A nuclear rotor with a frozen quasiparticle at spin 13/2: bounds from sums of squares

A rigid core with rotational constants a_k = 3, 4, 12 carries a fixed angular momentum j = (0, 0, 13/2). Its energy is Σ a_k (S_k − j_k)², less the constant 507. On the 14 states of S = 13/2, with [S_x, S_y] = iS_z,
H = 3 S_x² + 4 S_y² + 12 S_z² − 156 S_z.
Bound the lowest eigenvalue E.

Bounds are rounded outwards (lower ones down, upper ones up). Gaps and percentages come from the printed numbers, unless stated otherwise.

A coherent state along the unit vector n has ⟨S_x²⟩ = 39 n_x² + 3.25, so ⟨H⟩ = 117 n_x² + 156 n_y² + 468 n_z² − 1014 n_z + 61.75. At n = (0, 0, 1), E ≤ −484.250. At the unrounded minimum the curvatures of ⟨H⟩/S are 48.00 and 60.00, so harmonic fluctuations would lower its −484.2500 by (√60.00 − √48.00)²/4, to −484.4172 (uncertified). With m the projection on the unrounded best n, the states m = 11/2 and 9/2 lie 54.0 and 125 above m = 13/2, and |⟨13/2|H|9/2⟩| ≈ 4.42. Mixing m ≥ 9/2 gives E ≤ −484.4058 and m ≥ 5/2 gives E ≤ −484.4061.

Berezin–Lieb. H is an integral over coherent-state projectors, which resolve the identity, of a function found by S_x → 7.5 n_x and S_x² → 7.5·8 n_x² − 3.75. So E is at least that function's minimum on the sphere. The function is 180 n_x² + 240 n_y² + 720 n_z² − 1170 n_z − 71.25. Adding −135 (n² − 1) and completing squares, E ≥ −71.25 + 135 − 585²/585 ≥ −521.250.

Real squares. Adding −0.83 times the Casimir S_x² + S_y² + S_z² = 48.75 gives H − 40.4625 = 2.17 S_x² + 3.17 S_y² + 11.17 S_z² − 156 S_z. Completing each square, E ≥ 40.4625 − 78²/11.17 ≥ −504.211. Equality would need the sharp values S_x = 0, S_y = 0 and S_z ≈ 6.98, against ΔS_x ΔS_y ≥ |⟨S_z⟩|/2 ≈ 3.49.

Complex squares are positive too, and bring in the commutators:
A = 2.762 S_x + 3.223 iS_y, A†A = 7.628644 S_x² + 10.387729 S_y² − 8.901926 S_z,
B = 11.762 S_z − 76.3885, B†B = 138.344644 S_z² − 1796.963074 S_z + 5835.20293225.
With −0.238 times the Casimir,
H − 11.6025 = 2.762 S_x² + 3.762 S_y² + 11.762 S_z² − 156 S_z = A†A/2.762 + B†B/11.762 + r S_y² − 76.3885²/11.762,
where r = 3.762 − 3.223²/2.762 ≈ 0.0011 > 0. So E ≥ 11.6025 − 76.3885²/11.762 ≥ −484.504.

Diagonalization gives E ≤ −484.406129, which is about 0.156 below the best coherent state's −484.2500. Gaps are shares of that 0.156. The ground state's unrounded moments give ⟨A†A/2.762⟩ ≈ 0.036, ⟨B†B/11.762⟩ ≈ 0.059 and ⟨r S_y²⟩ ≈ 0.0031. The harmonic estimate is too low by 7.1%. The best sums of squares of polynomials of degree d in the spin give these bounds, beside the (uncertified) moments of their dual solutions. Each row has its own certificate, which isn't printed, so d = 1 can beat the rounded squares above.
d | operators | E ≥ | gap | ⟨S_x²⟩ | ⟨S_y²⟩ | ⟨S_z²⟩ | ⟨S_z⟩ | time
1 | 4 | −484.500917 | 61% | 3.79 | 2.78 | 42.18 | 6.49 | 20 ms
2 | 9 | −484.406130 | 0.00064% | 3.58 | 2.95 | 42.22 | 6.50 | 70 ms
exact | – | −484.406130 | – | 3.58 | 2.95 | 42.22 | 6.50 | –

For other spins, with the linear terms multiplied by S/6.5, the energy, that scale and each method's gap are below. The row S = 13/2 uses the figures above, and the others unrounded ones.
S | E ≤ | scale | Berezin–Lieb | real squares | d = 1 | d = 2
3 | −97.549 | 0.0493 | 29290% | 15944% | 154% | ≤0.01%
13/2 | −484.406 | 0.156 | 23618% | 12695% | 61% | 0.00064%
13 | −1982.876 | 0.377 | 21786% | 11204% | 28% | ≤0.01%
26 | −8021.835 | 0.836 | 20663% | 10438% | 14% | ≤0.01%